The vorticity at which a superconducting ring nucleates in a non-uniform field

The linearized Ginzburg–Landau operator H = (−i∇ − A)² + 4r² acts on the continuum ring 2/3 < r < 1, with ψ = 0 at r = 2/3 and ∂ψ/∂r = 0 at r = 1. The field is B = −4 + 12r², in the hole too, plus a line of 0.5 flux quanta at the centre, so A_φ = 0.5/r − 2r + 3r³. Which angular factor e^(imφ) has the lowest level E, and what is E?

Bounds are rounded outwards (lower ones down, upper ones up). Gaps come from the printed numbers.

The enclosed flux is Φ = 0.5 − 2r² + 3r⁴ quanta, and sector m has the potential (m − Φ)²/r² + 4r². Since 11/54 ≤ Φ ≤ 1.5, any m < 0 or m > 2 has a higher potential everywhere than the nearer of those two, and can't be lowest. Put r = 2/3 + (1/3)x and call the radial function f(x). For f > 0 obeying the boundary conditions, a sector's lowest level lies within the range of Hf/f (Barta). When its numerator and denominator are expanded in x^j(1 − x)^(n − j), with n the larger degree, Hf/f is a weighted mean of the ratios of their coefficients. Numerical solutions suggest separating the sectors at 22.8.

m = 1: Hf = [−(11664 + 11664x + 2916x²)f″ − (5832 + 2916x)f′ + (4153 + 3232x + 616x² + 928x³ + 1780x⁴ + 1216x⁵ + 400x⁶ + 64x⁷ + 4x⁸)f]/(1296 + 1296x + 324x²), with f′(1) = 0.
  f = x(36 − 9x − 9x² + x³ + x⁴), f′ = 36 − 18x − 27x² + 4x³ + 5x⁴,
  Hf/f = (989316 + 831303x − 204669x² − 306167x³ − 15331x⁴ + 23252x⁵ − 11020x⁶ − 9532x⁷ − 1036x⁸ + 1004x⁹ + 428x¹⁰ + 68x¹¹ + 4x¹²)/(46656 + 34992x − 11664x² − 13284x³ − 324x⁴ + 1620x⁵ + 324x⁶).
The ratios are 989316/46656 ≈ 21.20, 12703095/594864 ≈ 21.35, 74234520/3452544 ≈ 21.50, 261018328/12058956 ≈ 21.65, 614895476/28223640 ≈ 21.79, 1022186574/46620036 ≈ 21.93, 1229213928/55713744 ≈ 22.06, 1077000732/48522564 ≈ 22.20, 682010532/30557736 ≈ 22.32, 304172631/13567500 ≈ 22.42, 90580032/4030560 ≈ 22.47, 16140060/719280 ≈ 22.44, 1297620/58320 ≈ 22.25, all below 22.8.

m = 0: Hf = [−(11664 + 11664x + 2916x²)f″ − (5832 + 2916x)f′ + (2425 + 4960x + 4504x² + 2656x³ + 1996x⁴ + 1216x⁵ + 400x⁶ + 64x⁷ + 4x⁸)f]/(1296 + 1296x + 324x²).
  f = x(24 − 6x − 8x² + 3x³), f′ = 24 − 12x − 24x² + 12x³,
  Hf/f = (758040 + 454410x − 221000x² − 135653x³ + 10816x⁴ + 9472x⁵ − 5696x⁶ − 4604x⁷ + 160x⁸ + 664x⁹ + 160x¹⁰ + 12x¹¹)/(31104 + 23328x − 10368x² − 8424x³ + 1296x⁴ + 972x⁵).
The ratios are 758040/31104 ≈ 24.37, 8792850/365472 ≈ 24.06, 46015300/1933632 ≈ 23.80, 143400397/6080184 ≈ 23.58, 295651992/12624336 ≈ 23.42, 423363480/18172188 ≈ 23.30, 429561504/18503640 ≈ 23.21, 308725146/13327092 ≈ 23.17, 153938016/6653664 ≈ 23.14, 50672142/2193156 ≈ 23.10, 9895932/429624 ≈ 23.03, 866781/37908 ≈ 22.87, all above 22.8.

m = 2: Hf = [−(11664 + 11664x + 2916x²)f″ − (5832 + 2916x)f′ + (11713 + 1504x − 3272x² − 800x³ + 1564x⁴ + 1216x⁵ + 400x⁶ + 64x⁷ + 4x⁸)f]/(1296 + 1296x + 324x²).
  f = x(28 − 7x − 6x² + x³), f′ = 28 − 14x − 18x² + 4x³,
  Hf/f = (911164 + 426681x − 178254x² − 43463x³ + 70528x⁴ + 24628x⁵ − 7496x⁶ − 6740x⁷ − 1520x⁸ − 12x⁹ + 40x¹⁰ + 4x¹¹)/(36288 + 27216x − 7776x² − 8748x³ − 648x⁴ + 324x⁵).
The ratios are 911164/36288 ≈ 25.11, 10449485/426384 ≈ 24.51, 54202576/2260224 ≈ 23.98, 167894956/7133508 ≈ 23.54, 345191520/14890392 ≈ 23.18, 494888802/21578076 ≈ 22.93, 505208808/22142160 ≈ 22.82, 367578396/16080444 ≈ 22.86, 186994116/8094168 ≈ 23.10, 63411093/2686932 ≈ 23.60, 12910104/528768 ≈ 24.42, 1195560/46656 ≈ 25.63, all above 22.8.

So the ground state has m = 1. Polynomials fitted to flatten Hf/f about the numerical energies, checked exactly, for it and for m = 0, which lies about 0.918 higher:
degree | E ≥ | E ≤ | m = 0 level ≥ | ≤ | E's gap/splitting | seconds
3 | 16 | 28 | 15 | 30 | 13 | 0.008
4 | 21.8 | 23.1 | 22.93 | 23.57 | 1.4 | 0.01
6 | 22.227 | 22.247 | 23.1505 | 23.1596 | 0.022 | 0.02
8 | 22.23669 | 22.23684 | 23.15508 | 23.15520 | 1.6e-4 | 0.03
11 | 22.23676734 | 22.23676756 | 23.15513743 | 23.15513763 | 2.4e-7 | 0.04

The candidate sectors' lowest levels are about 23.155 (m = 0), 22.237 (m = 1) and 23.807 (m = 2).

The lowest sector as B is scaled, with the flux line fixed:
factor | m | lower | upper
0.3 | 1 | 22.2743 | 22.2744
0.55 | 1 | 22.2257 | 22.2258
0.85 | 1 | 22.2189 | 22.2190
1 | 1 | 22.2367 | 22.2368
1.1 | 1 | 22.2564 | 22.2565
So E is lower at factor 0.55 than at 0.3, although the field is stronger.